The order of the levels of a power plus a logarithm

In the continuum in three dimensions, H = −∇² + V(r) (ħ = 1, mass ½), with V(r) = r² − ln r. A level's label starts with its number of radial nodes plus one. In what order do the lowest levels come, and how short a proof does each step have?

Bounds are rounded outwards (lower ones down, upper ones up), and each staircase's heights away from the curve that it bounds, sometimes with an extra margin. Gaps between levels come from the printed numbers.

At a fixed energy ε, the reduced radial function obeys w″ = Qw, with Q = ℓ(ℓ + 1)/r² + (V − ε). By Sturm's theorem its zeros count the sector's levels below ε, and raising Q can only remove zeros. So a staircase above Q can prove that one level is below ε, and a staircase below Q that the next is above. The table lists consecutive levels from a validated integration, with the running number of states, not counting spin. It then gives the uncertified kinetic energy, the gap to the next level, between the middles of their intervals and relative to the lower one's kinetic energy, a separating ε, and the fewest steps found for the two staircases, with at most 60 each and round radii.

level | E between | states | ⟨T⟩ | gap | ε | steps
1s | 2.933 and 2.934 | 1 | 1.27 | 133% | – | none found
1p | 4.620 and 4.621 | 4 | 2.26 | 80% | 5.5 | 8 + 3
1d | 6.429 and 6.430 | 9 | 3.26 | 6.2% | 6.53 | 57 + 52
2s | 6.631 and 6.632 | 10 | 3.26 | 51% | – | none found
1f | 8.290 and 8.291 | 17 | 4.26 | 3.4% | – | none found
2p | 8.433 and 8.434 | 20 | 4.26 | 41% | 9.3 | 14 + 3
1g | 10.182 and 10.183 | 29 | 5.26 | 2.1% | – | none found
2d | 10.293 and 10.294 | 34 | 5.26 | 2.8% | – | none found
3s | 10.439 and 10.440 | 35 | 5.25 | – | – | –

Two of these pairs of staircases are written out below. On a step of height ±k², let a be k times its length. Then y = w′/w becomes k(y + k tanh a)/(k + y tanh a) for +k², and k(y − k tan a)/(k + y tan a) for −k². w starts at zero, and the last step adds a zero if it's entered with y < −k. A wall is an infinitely high step, which starts w at zero or ends the count. Each row gives the radius where a step ends, its height (proved in interval arithmetic), a, the new y and the zeros so far. The proof itself uses unrounded a and y.

For 1p < 5.5, Q = 2/r² − 5.5 + r² − ln r, and a staircase above Q must give at least one zero:
r | height | a | y | zeros
0.36 | wall | – | ∞ | 0
0.67 | 11.09 | 1.032 | 4.298 | 0
0.96 | −0.19 | 0.1264 | 1.883 | 0
1.75 | −2.34 | 1.208 | −0.5068 | 0
2.1 | −1.37 | 0.4097 | −1.250 | 0
2.5 | 0.16 | 0.1600 | −2.354 | 0
3.3 | 4.38 | 1.674 | 8.352 | 1
∞ | wall | – | – | 1

For 1d > 5.5, Q = 6/r² − 5.5 + r² − ln r, and a staircase below Q must give no zeros:
r | height | a | y | zeros
0.93 | 2.37 | 1.432 | 1.726 | 0
2.55 | −1.08 | 1.684 | −0.7979 | 0
∞ | 0.98 | – | k ≈ 0.9899 | 0

For 2p < 9.3, Q = 2/r² − 9.3 + r² − ln r, and a staircase above Q must give at least two zeros:
r | height | a | y | zeros
0.235 | wall | – | ∞ | 0
0.43 | 28.42 | 1.040 | 6.855 | 0
0.61 | 2.55 | 0.2874 | 3.317 | 0
0.79 | −3.05 | 0.3144 | 1.700 | 0
1 | −5.23 | 0.4803 | 0.3665 | 0
1.65 | −6.29 | 1.630 | −29.18 | 0
2.25 | −4.65 | 1.294 | 0.7889 | 1
2.45 | −3.86 | 0.3929 | −0.02182 | 1
2.65 | −2.96 | 0.3441 | −0.6413 | 1
2.85 | −1.97 | 0.2807 | −1.205 | 1
3.1 | −0.61 | 0.1953 | −1.956 | 1
3.4 | 1.21 | 0.3300 | −3.701 | 1
4.3 | 7.84 | 2.520 | 3.074 | 2
∞ | wall | – | – | 2

For 1g > 9.3, Q = 20/r² − 9.3 + r² − ln r, and a staircase below Q must give no zeros:
r | height | a | y | zeros
1.4 | 2.52 | 2.222 | 1.625 | 0
3 | −1.12 | 1.693 | −0.8909 | 0
∞ | 0.82 | – | k ≈ 0.9055 | 0